Is there a gap in a qubit chain with the move 010 ↔ 100?

Each site of an infinite chain has the states |0⟩, |1⟩, and H = Σhᵢ, where hᵢ acts on 3 consecutive sites as P₁ + P₂, with orthogonal projectors on
P₁: |010⟩ + |100⟩
P₂: the span of |001⟩, |111⟩
Bound Δ, the infimum of the positive spectrum over all finite defects and domain walls between zero-energy states.

All bounds are rounded outwards (lower ones down, upper ones up). The percentage width comes from the printed bounds, as does the percentage after “at least”, which is rounded down.

The moves conserve the count N(1). Up to period 3, the repeating patterns on which no term acts are 0 and 011.

Upper bounds. H maps a finite defect in such patterns only to other shapes and positions of it, and any positive level among these is at least Δ (z is the Bloch phase per step, tried at ±1). A search of hundreds of defects for low levels gave these examples:
- …000 110 101101… and …000 1110 011011… form a closed class, which stays in place. On it 2H = [[3,1], [1,7]]. Here the lowest level is (5 − √5)/2 ≤ 1.382.
- …000 1 000… only hops, in steps of 1. On it 2H = 4 + z + z⁻¹. At z = −1 this is 1.
- …101101 011011… and …011011 10 011011… form a closed class, which stays in place. On it 2H = [[1,1], [1,5]]. Here the lowest level is (3 − √5)/2 ≤ 0.3820.
- …110110 000… reaches more than 1000 shapes. Keeping 3, 10, 40, 200, 1000 of them, always adding the narrowest neighbour (widths up to 3, 5, 7, 9, 12), and minimizing ⟨H²⟩/⟨H⟩, which ignores zero modes, gives Δ ≤ 0.421, 0.2645, 0.261359, 0.261292, 0.261291.

On 4 sites, h₁+h₂ splits the strings on which it acts into connected classes:
0001 (and 3 more with this spectrum): 1
0010 0100 1000: [[3,1,0], [1,2,1], [0,1,1]]/2, characteristic polynomial (x − 1)(4x² − 8x + 1), eigenvalues (2 − √3)/2, 1, (2 + √3)/2
0101 1001: [[1,1], [1,3]]/2, characteristic polynomial 2x² − 4x + 1, eigenvalues (2 − √2)/2, (2 + √2)/2
1010 1100: [[1,1], [1,1]]/2, eigenvalues 0, 1
1111: 2

On 5 sites, h₁+h₂+h₃ has these classes:
00001 (and 5 more with this spectrum): 1
00010 00100 01000 10000: [[3,1,0,0], [1,4,1,0], [0,1,2,1], [0,0,1,1]]/2, characteristic polynomial (x − 1)(2x³ − 8x² + 8x − 1), eigenvalues 0.145, 1, 1.40, 2.45
00101 01001 10001: [[3,1,0], [1,4,1], [0,1,3]]/2, eigenvalues 1, 3/2, 5/2
00111 (and 2 more with this spectrum): 2
01010 01100 10010 10100 11000: [[2,1,1,0,0], [1,1,0,0,0], [1,0,4,1,0], [0,0,1,2,1], [0,0,0,1,1]]/2, characteristic polynomial (x − 1)(4x² − 6x + 1)(4x² − 10x + 1), eigenvalues (5 − √21)/4, (3 − √5)/4, 1, (3 + √5)/4, …
01011 10011 (and 2 more with this spectrum): [[1,1], [1,3]]/2, characteristic polynomial 2x² − 4x + 1, eigenvalues (2 − √2)/2, (2 + √2)/2
11111: 3

A short certificate, checked exactly, is M = 0.13{h₁,h₂} + 0.27{h₂,h₃} + 0.48{h₃,h₄} + 0.12{h₄,h₅} + 0.35{h₁,h₃} + 0.37{h₂,h₄} + 0.28{h₃,h₅} + 0.7{h₁,h₄} + 0.3{h₂,h₅} + {h₁,h₅} + ΣᵢΣ_P aᵢ(P) Pᵢ ≥ 0, where h = ΣP:
projector | a₁, a₂, a₃, a₄, a₅ | 1 − Σa
P₁ | 0.05, 0.15, 0.37, 0.18, 0.12 | 0.13
P₂ | 0.1, 0.25, 0.34, 0.14, 0.04 | 0.13
The anticommutators have total weight 1 at each distance up to 4, as in H², and farther terms commute and have products ≥ 0. So the translates of M add up to at most H² − 0.13H, and Δ ≥ 0.13.

Lower bounds. Let εₘ be the least nonzero level of m consecutive terms with open ends. Terms more than 2 apart commute, so their products are ≥ 0, and ‖h‖ ≤ 1. Squaring the block and adding its translates, as Knabe did, then gives Δ ≥ (mεₘ − 2²)/(m − 2), which no length below makes positive. More flexibly, a semidefinite program makes Σᵢⱼhᵢhⱼ/(m − |i − j|) − γΣhᵢ/m + Y⊗1 − 1⊗Y ≥ 0 on the block, where Y acts on the excited states of m − 1 terms, within each class of strings that they connect. Over all translates Y cancels and only distant products are missing, so H² ≥ γH and Δ ≥ γ.
m | largest matrix | εₘ ≥ | in the class of | unknowns in Y | γ | seconds
3 | 5 | 0.1043 | 01010 | 15 | fails (≈ −0.42) | 0.02
4 | 9 | 0.1392 | 101010 | 50 | 0.212 | 0.08
5 | 14 | 0.1464 | 0000010 | 141 | 0.247 | 0.2
6 | 28 | 0.1464 | 00000010 | 421 | 0.2593 | 0.4
7 | 48 | 0.1464 | 000000010 | 1283 | 0.26108 | 1
8 | 90 | 0.1464 | 0000000010 | 4155 | 0.261273 | 14
9 | 165 | 0.1464 | 00000000010 | – | not run | 0.3

What mattered at m = 7. Each version of that inequality is limited by a worst block state (uncertified), whose products at distance 0, 1, … add up to about the best γ, in units of its energy. With Y = 0 it has ≈0, ≈0, 5, ≈0, 62, 5, 28% of its energy on successive terms, whereas Y forces equal shares.
version | % of its energy in the leading parts of h | products by distance | γ
Y = 0 | P₁: 90, P₂: 10 | 1.000, −0.246, −1.023, 0.167, 0.048, ≈0, ≈0 | none
no products beyond distance 2 | P₁: 85, P₂: 15 | 1.000, −0.571, −0.475 | none
full | P₁: 92, P₂: 8 | 1.000, −0.533, −0.450, 0.211, 0.022, 0.009, 0.001 | 0.26108

So 0.261273 ≤ Δ ≤ 0.261291, a width of 0.0069% of the upper bound. The level ε₉ ≤ 0.1465, with 38, 57, 5, <1, ≈0, ≈0, ≈0, ≈0, ≈0% of its energy on successive terms, lies at least 43% below Δ: the ends put it inside the bulk gap.